A one-dimensional cluster A₂B₂ with contact forces

The real line holds two bosons A of mass 1 and two bosons B of mass 1. H = Σpᵢ²/2mᵢ + Σgᵢⱼδ(xᵢ − xⱼ) over six pairs (ħ = 1), where g(AA) = −4, g(AB) = −1 and g(BB) = −1. Is A₂B₂ stable, and where is the bottom E of its spectrum?

Decimal bounds, including those on the margin of stability, are rounded outwards (lower ones down, upper ones up). Percentages come from the printed bounds.

A pair of reduced mass μ has the cusp exp(−κ|x|), with κ = −μg: κ(AA) = 4 × 1/2 = 2, κ(AB) = 1 × 1/2 = 1/2 and κ(BB) = 1 × 1/2 = 1/2. So A₂ is bound at −½ × 2 × 4 = −4, AB is bound at −½ × 1/2 × 1 = −1/4 and B₂ is bound at −½ × 1/2 × 1 = −1/4.

Hall–Post: the internal kinetic energy is the sum of the pairs' relative ones with weights (mᵢ + mⱼ)/4, and each weight divides that pair's energy. That gives E ≥ −4/(1/2) − 4 × (1/4)/(1/2) − (1/4)/(1/2) = −21/2 = −10.5000.

Barta: E is at least the least Hψ/ψ of any positive ψ. The product ψ of the six cusps cancels every δ, and decays in each gap at the rate a = Σκ of the pairs spanning it. With vᵢ = −∂ᵢ ln ψ/mᵢ, the four orderings up to reflection have
ordering | a | v | Hψ/ψ = −Σ½mv² | probability
AABB | 3, 2, 3/2 | −3, 1, 1/2, 3/2 | −9/2 − 1/2 − 1/8 − 9/8 = −25/4 | 7/16
ABAB | 3, 7/2, 3/2 | −3, −1/2, 2, 3/2 | −9/2 − 1/8 − 2 − 9/8 = −31/4 | 1/4
ABBA | 3, 7/2, 3 | −3, −1/2, 1/2, 3 | −9/2 − 1/8 − 1/8 − 9/2 = −37/4 | 1/16
BAAB | 3/2, 7/2, 3/2 | −3/2, −2, 2, 3/2 | −9/8 − 2 − 2 − 9/8 = −25/4 | 1/4
The least value, in ABBA, proves E ≥ −37/4 = −9.2500. The probabilities go as 1/Πa, halved for ABBA and BAAB with no separate mirror image, and averaging gives E ≤ −109/16 = −6.8125.

The v need not be a gradient. Squaring ∂ᵢ + mᵢvᵢ proves E ≥ −max Σ½mv² whenever the separation speeds of two neighbours, before and after their exchange, add up to at least −2g: 8 for AA, 2 for AB and 2 for BB. The optimum rounds to this, with v reversed and negated in mirror images.
ordering | v | Σ½mv²
AABB | −3.14, 0.86, 0.65, 1.65 | 6.8721
ABAB | −2.82, −0.51, 1.7, 1.63 | 6.8797
ABBA | −2.57, −0.5, 0.5, 2.57 | 6.8549
BAAB | −1.69, −2, 2, 1.69 | 6.8561
In AABB, for instance, AA has 2 × 4 = 8, AB has −0.21 + 2.21 = 2 with ABAB and BB has 2 × 1 = 2. Hence E ≥ −6.8797.

For an upper bound, let the rate in a gap depend freely on the two groups that it separates: a = 3 for A–AB₂, 1.6 for B–A₂B, 2.2 for A₂–B₂ and 3.5 for AB–AB.
ordering | probability | v | Σ½mv² | contacts Σga
AABB | 0.4192 | −3, 0.8, 0.6, 1.6 | 6.280 | −12 − 2.2 − 1.6 = −15.8
ABAB | 0.2635 | −3, −0.5, 1.9, 1.6 | 7.710 | −3 − 3.5 − 1.6 = −8.1
ABBA | 0.0703 | −3, −0.5, 0.5, 3 | 9.250 | −3 − 3.5 − 3 = −9.5
BAAB | 0.2470 | −1.6, −1.9, 1.9, 1.6 | 6.170 | −1.6 − 14 − 1.6 = −17.2
The unrounded entries give E ≤ −6.8358, and sums of 3, 8 and 24 such functions, with identical particles told apart and then symmetrized, give −6.8421, −6.8499 and −6.8514 (1.1 s).

Against E ≤ −6.8514, relative gaps are 53% for Hall–Post, 35% for Barta and 0.26% for the unrounded v, whose bound is −6.8690 (10 ms). Uncertified, the optimum's multipliers (and the trial state) give probability 0.404 (0.412) to AABB, 0.278 (0.269) to ABAB and 0.231 (0.240) to BAAB, the trial state's three likeliest orderings, while ⟨δ⟩ is 2.12 (2.12) for AA, 1.08 (1.07) for AB and 0.93 (0.94) for BB.

The same bound on the fragments gives thresholds of at least −5.0295 for B + A₂B, −17/4 for A₂ + B₂, −1 for A + AB₂ and −1/2 for AB + AB. So A₂B₂ is stable, by at least 1.8219, or about 27% of |E|.